Quantum Max Cut on a graph with 6 vertices and 7 edges

On 6 qubits, hᵢⱼ = (1 − SWAPᵢⱼ)/2 projects on a singlet. Bound the top eigenvalue λ of Σ hᵢⱼ over the 7 edges 1–2, 2–3, 3–4, 3–5, 3–6, 4–5, 5–6.

Bounds are rounded outwards (lower ones down, upper ones up). Percentages come from the printed bounds, and the share of λ that the matching achieves is rounded down.

Any state's score bounds λ from below. A maximum cut, {1,3,5} | {2,4,6}, misses 3–5, and scores 6/2 as a product state. Singlets on the matching 1–2, 3–6, 4–5 leave 1/4 on the other edges, and score 3 + 4/4 = 4.

From above, a star of d edges has Σh ≤ (d+1)/2, so the positive parts of 2⟨h⟩ − 1 form a fractional matching. Its dual, yᵢ + yⱼ ≥ 1 with y = 1 on {2} and 1/2 on {3,4,5,6} (0 elsewhere), gives λ ≤ (7 + 3)/2 = 5.

Squares of Hermitian operators are nonnegative, and expand by h² = h and {hᵢⱼ, hᵢₖ} = (hᵢⱼ + hᵢₖ − hⱼₖ)/2. Images are under (4 6).
  (7 − 6h₁₂ − 3h₂₃)² = 49 − 39h₁₂ − 24h₂₃ − 9h₁₃, weight 8
  (9 − 3h₂₃ − 5(h₃₄ + h₃₆))² = 81 − 30h₂₃ − 45(h₃₄ + h₃₆) − 7.5(h₂₄ + h₂₆) − 12.5h₄₆, weight 4
  (3 − h₃₅ − 2(h₄₅ + h₅₆))² = 9 − 3h₃₅ − 5(h₄₅ + h₅₆) − (h₃₄ + h₃₆) − 2h₄₆, weight 45
  (3 − 2(h₃₄ + h₃₅ + h₄₅))² = 9 − 6(h₃₄ + h₃₅ + h₄₅), weight 15, 2 images
The weighted sum is ≥ 0, with constant 8×49 + 4×81 + 45×9 + 2×15×9 = 1391. Dropping non-edges, each coefficient of −h should reach 315:
  1–2: 8×39 = 312, short by 3
  2–3: 8×24 + 4×30 = 312, short by 3
  3–4, 3–6: 4×45 + 45×1 + 15×6 = 315
  3–5: 45×3 + 2×15×6 = 315
  4–5, 5–6: 45×5 + 15×6 = 315
Since h ≤ 1, λ ≤ (1391 + 6)/315 < 4.4350.

Diagonalization certifies 4.36602 ≤ λ ≤ 4.36603. Measured from the lower end, the stars are 15% off and these squares 1.6%. At level k of a hierarchy, a semidefinite program finds the best sum of squares of degree-k polynomials in Paulis or swaps:
  Pauli level 1 (11 moments): λ ≤ 5.5001, 26% off
  swap level 1 (38 moments): λ ≤ 4.36603, <0.001% off
  Pauli level 2 (38 moments): λ ≤ 4.36603, <0.001% off
  swap level 2 (47 moments, 0.1 s): λ ≤ 4.36603, <0.001% off

Total spin 3 scores 0. For each lower total spin S, the top eigenvalue, and its bound from swap level 1 with ⟨hS²⟩ = S(S+1)⟨h⟩ imposed:
  S = 2, irrep [5,1], dimension 6 − 1 = 5: x/2 ≈ 2.543, where x³ − 8x² + 16x − 6 = 0; bound 2.544
  S = 1, irrep [4,2], dimension 15 − 6 = 9: x/2 ≈ 3.707, where x² − 12x + 34 = 0; bound 3.762
  S = 0, irrep [3,3], dimension 20 − 15 = 5: x/2 ≈ 4.366, where x² − 14x + 46 = 0; bound 4.367
Only S = 0 has a bound reaching λ.

By the printed squares alone, the matching achieves 4/4.4350 ≥ 90.1% of λ.